Two-sided bounds on the π ionization energies of 1,4-dihydropyrazine

1,4-Dihydropyrazine, C₄H₆N₂, is the planar ring NH–CH–CH–NH–CH–CH, numbered 1 to 6 in that order. The ring atoms lie on a circle in the yz plane, with z pointing from its centre to N1 and numbers increasing from +z towards +y, and outside bonds are radial. Its bonds, and their symmetric copies, are N1–C2 = 1.41, C2–C3 = 1.35, N–H = 1.01 and C–H = 1.09 Å. Ĥ is the Coulomb Hamiltonian of 8 π electrons (36 more are frozen) in 6 orbitals: π₁² π₂² π₃² π₄² of Hartree–Fock (RHF) in cc-pVDZ, and the 2 virtual π combinations closest to the STO-3G space. Its rounded integrals define a finite-basis problem, not the continuum one. Energies are in eV, with totals counted from E(RHF) = −263.808 Eh. The Fock levels are π₁ −14.98 (25% each on N1 and N4), π₂ −12.40 (42% each on N1 and N4), π₃ −9.85, π₄ −5.67 (25% each on N1 and N4), π₅ 7.53 and π₆ 10.61. Percentages are uncertified weights of orbitals on atoms and, below, of vectors in excitations i → a of the RHF determinant (only the largest are listed).

ψ is the lowest of 33 ¹Ag states (in D₂h). Bound the vertical ionization energies I₁ ≤ I₂ ≤ …, counted within each symmetry, to ²B₃u, ²B₁g and ²B₂g states of C₄H₆N₂⁺ in the same orbitals, with trial spaces of up to n + 1 holes and n particles (1h, 2h1p, …) and sharp floors under higher levels. Bounds are rounded outwards. Widths are taken from the printed bounds; other table entries, intermediate steps and diagnostics use unrounded values.

As exceptions, the intervals for I + ε and comparisons between bounds come from the printed numbers. In the tables, the Ritz value θ₁ is an upper bound, and so is rounded up.

A converged Temple bound fixes ψ's energy at −1.4293. Counted from there, Ritz values θ_j are upper bounds on I_j. Let W be the Gram matrix of their residuals, with W₁₁ = σ₁². Let β_m be level m + 1, rounded down after an untimed diagonalization and proved by a Cholesky factorization, so that I_(m+1) ≥ β_m. If θ_m < β_m, the eigenvalues of the m×m matrix θ_j δ_jk − W_jk/√((β_m − θ_j)(β_m − θ_k)) are lower bounds on I₁ to I_m (Lehmann; Temple for m = 1).

²B₃u has 54 states, beginning with 94% π₄ hole, 78% π₁ hole, 38% π₂ π₃ → π₅ and 32% π₃² π₄ → π₅², and β₁ = 13.93, β₂ = 18.90 and β₃ = 20.01. The bare π₄ hole has θ = 5.668 + 1.429, and 29% of its variance is from 2h1p terms; its largest part is 17% π₁ π₃ π₄ → π₅ π₆. At 2h1p, θ₁ = 6.704, θ₂ = 15.127, W₁₁ = 21.32, W₂₂ = 23.40 and |W₁₂| = 2.176. Temple gives I₁ ≥ 6.704 − 21.32/(13.93 − 6.704) ≈ 3.75. For m = 2 the diagonal is 6.704 − 21.32/12.196 = 4.96 and 15.127 − 23.40/3.773 = 8.93, and the coupling 2.176/√(12.196×3.773) = 0.321, so I₁ ≥ 4.92 and I₂ ≥ 8.95.
space | size | ms | θ₁ | σ₁ | I₁ ≥ (m = 1) | I₁ ≥ (m = 2) | I₁ ≥ (m = 3) | I₂ without β₁
1h | 2 | 0.7 | 7.10 | 5.41 | 2.81 | 0.23 | – | [5.70, 16.42]
2h1p | 8 | 0.9 | 6.71 | 4.62 | 3.75 | 4.92 | – | [8.95, 15.13]
3h2p | 31 | 0.8 | 5.80 | 1.24 | 5.60 | 5.67 | 5.62 | [13.15, 14.11]
4h3p | 48 | 1 | 5.766 | 0.720 | 5.702 | 5.725 | 5.728 | [13.81, 13.97]
At 4h3p, m = 3 is 1.7 times as tight as Temple.

²B₁g has 51 states, beginning with 90% π₃ hole, 72% π₂ π₄ → π₅, 48% π₃ π₄² → π₅² and 51% π₂ π₄ → π₅, and β₁ = 17.53, β₂ = 17.97 and β₃ = 19.51. The bare π₃ hole has θ = 9.846 + 1.429, and 18% of its variance is from 2h1p terms; its largest part is 24% π₃² π₄ → π₅ π₆. At 2h1p, Temple gives I₁ ≥ 10.877 − 4.308²/(17.53 − 10.877) ≈ 8.08.
space | size | ms | θ₁ | σ₁ | I₁ ≥ (m = 1) | I₁ ≥ (m = 2) | I₁ ≥ (m = 3)
1h | 1 | 0.5 | 11.28 | 4.45 | 8.10 | – | –
2h1p | 7 | 0.6 | 10.88 | 4.31 | 8.08 | – | –
3h2p | 29 | 0.8 | 10.04 | 1.17 | 9.85 | – | 9.42
4h3p | 46 | 1 | 9.990 | 0.476 | 9.959 | 9.947 | 9.964
At 3h2p, m = 3 is 3.3 times looser than Temple.

²B₂g has 54 states, beginning with 80% π₂ hole, 47% π₃ π₄ → π₅, 64% π₃ π₄ → π₅ and 44% π₃ π₄ → π₅, and β₁ = 11.97, β₂ = 16.29 and β₃ = 17.98. The bare π₂ hole has θ = 12.396 + 1.429, and 38% of its variance is from 2h1p terms; its largest part is 20% π₂ π₃ π₄ → π₅ π₆. At 3h2p, Temple gives I₁ ≥ 11.481 − 2.132²/(11.97 − 11.481) > 2.17.
space | size | ms | θ₁ | σ₁ | I₁ ≥ (m = 1) | I₁ ≥ (m = 2) | I₁ ≥ (m = 3)
1h | 1 | 0.5 | 13.83 | 6.84 | – | – | –
2h1p | 11 | 0.7 | 12.48 | 4.68 | – | 5.96 | −10.92
3h2p | 31 | 0.8 | 11.49 | 2.13 | 2.17 | 10.19 | 9.62
4h3p | 49 | 1 | 11.37 | 1.04 | 9.58 | 11.14 | 11.19
At 4h3p, m = 3 is 9.9 times as tight as Temple.

The best bounds, including those from β, compare with Koopmans' theorem (ε is the Fock level, as rounded) as follows, for the distinct tabulated levels enclosed to within 2 eV:
state | largest part | I | width/I | Koopmans' −ε | I + ε
1 ²B₃u | 94% π₄ hole | [5.728, 5.766] | 0.66% | 5.67 | [0.058, 0.096]
1 ²B₁g | 90% π₃ hole | [9.964, 9.990] | 0.26% | 9.85 | [0.114, 0.140]
1 ²B₂g | 80% π₂ hole | [11.19, 11.37] | 1.6% | 12.40 | [−1.21, −1.03]
2 ²B₃u | 78% π₁ hole | [13.93, 13.97] | 0.29% | 14.98 | [−1.05, −1.01]